Ising network of six spins with a uniform cavity mode

With Pauli matrices X, Y, Z, and no cut-off on the quanta, whose energy is the unit,
H = h + a†a + gV(a + a†), g = 0.4,
h = 0.25(X₁ + X₂ + X₃ + X₄ + X₅ + X₆) + 0.25(Z₁Z₂ + Z₂Z₃ + Z₂Z₄ + Z₂Z₅ + Z₂Z₆ + Z₃Z₄ + Z₅Z₆),
V = Z₁ + Z₂ + Z₃ + Z₄ + Z₅ + Z₆.
Enclose the lowest energy E.

Bounds are rounded outwards (lower ones down, upper ones up). Gaps come from the printed numbers.

h has the lowest level −1.803. With |A|² = A†A, dropping |a + gV|² leaves h − 0.16V² ≥ −4.231, where
V² = 6 + 2(Z₁Z₂ + Z₁Z₃ + Z₁Z₄ + Z₁Z₅ + Z₁Z₆ + Z₂Z₃ + Z₂Z₄ + Z₂Z₅ + Z₂Z₆ + Z₃Z₄ + Z₃Z₅ + Z₃Z₆ + Z₄Z₅ + Z₄Z₆ + Z₅Z₆).
The bound ignores the commutators
C = [h, V] = −0.5i(Y₁ + Y₂ + Y₃ + Y₄ + Y₅ + Y₆),
D = [V, C] = −X₁ − X₂ − X₃ − X₄ − X₅ − X₆,
C†C = 1.5 + 0.5(Y₁Y₂ + Y₁Y₃ + Y₁Y₄ + Y₁Y₅ + Y₁Y₆ + Y₂Y₃ + Y₂Y₄ + Y₂Y₅ + Y₂Y₆ + Y₃Y₄ + Y₃Y₅ + Y₃Y₆ + Y₄Y₅ + Y₄Y₆ + Y₅Y₆).

Eigenstates have ⟨[H, Va]⟩ = ⟨(C − V)a − gV²⟩ = 0. Adding cg times this and its adjoint turns the square into |a + g(1 − c)V − gcC|², and leaves h − g²[(1 + c²)V² − c(1 − c)D + c²C†C]. Its lowest level, a lower bound on E for any c, is at least −4.229 at c = 0.01, −4.228 at 0.02, −4.228 at 0.03 and −4.232 at 0.05 (near the best of eleven values tried, 20 ms in all). For c = 0.02 the operator is
h − 0.160064V² + 0.003136D − 0.000064C†C = −0.96048 + 0.246864(X₁ + X₂ + X₃ + X₄ + X₅ + X₆) − 0.000032(Y₁Y₂ + Y₁Y₃ + Y₁Y₄ + Y₁Y₅ + Y₁Y₆ + Y₂Y₃ + Y₂Y₄ + Y₂Y₅ + Y₂Y₆ + Y₃Y₄ + Y₃Y₅ + Y₃Y₆ + Y₄Y₅ + Y₄Y₆ + Y₅Y₆) − 0.070128(Z₁Z₂ + Z₂Z₃ + Z₂Z₄ + Z₂Z₅ + Z₂Z₆ + Z₃Z₄ + Z₅Z₆) − 0.320128(Z₁Z₃ + Z₁Z₄ + Z₁Z₅ + Z₁Z₆ + Z₃Z₅ + Z₃Z₆ + Z₄Z₅ + Z₄Z₆).

The adiabatic bound works with the coordinate q = (a + a†)/2 instead. The zero-point energy of an oscillator of frequency κ gives a†a ≥ (1 − κ²)q² − (1 − κ)/2, and what is left can be minimized at each q. The lowest level of h + 0.8qV is concave in q, so it lies above its chords, and its slope is at most 4.8 in size. At q = 0, ±0.4, …, ±2.8 it is at least −1.803, −2.465, −3.592, −4.853, −6.308, −8.062, −9.921, −11.808. With κ = 0.05 the worst piece is 1.233 − 4.6475q + 0.9975q² − 0.475, at q ≈ 2.330, so E ≥ −4.656. A finer and wider grid gives −4.653 at κ = 0.05, and a coherent state at q = 2.3 gives E ≤ −4.161.

Ritz gives −2.347 with 1 quantum, −2.830 with 2, −3.381 with 4, −3.982 with 8 and −4.18294 with 16. From below, E ≥ x if every 64×64 pivot Fₙ = h + n − x − (n + 1)g²VFₙ₊₁⁻¹V is positive, where a completed square shows Fₙ ≥ n/2 for large n. With that and Ritz at 37 quanta, E is in [−4.1834718, −4.1834717] (0.2 s). Relative to the shift from h's level (≈ 2.38) the gaps are 2.0% (square), 1.9% (commutator) and 20% (adiabatic).

uncertified means | h | V² | D | C†C
lowest level at c = 0 | 1.02 | 32.80 | 1.74 | 1.38
at c = 0.02 | 1.03 | 32.88 | 1.71 | 1.38
Ritz state, with ⟨a†a⟩ ≈ 5.4 | 1.21 | 33.83 | 1.37 | 1.52

As g varies, with the lower bounds on the left:
g | square | commutator (c) | adiabatic (κ) | E | coherent state
0.1 | −1.847 | −1.841 (0.2) | −1.908 (0.82) | [−1.832, −1.831] | −1.802
0.2 | −2.023 | −2.007 (0.15) | −2.230 (0.45) | [−1.967, −1.966] | −1.867
0.3 | −2.571 | −2.559 (0.1) | −2.915 (0.2) | [−2.499, −2.498] | −2.457
0.4 | −4.231 | −4.228 (0.02) | −4.653 (0.05) | [−4.184, −4.183] | −4.161
0.6 | −11.273 | −11.273 (0.01) | −11.761 (0) | [−11.262, −11.261] | −11.252
0.8 | −21.323 | −21.323 (0) | −21.817 (0) | [−21.317, −21.316] | −21.314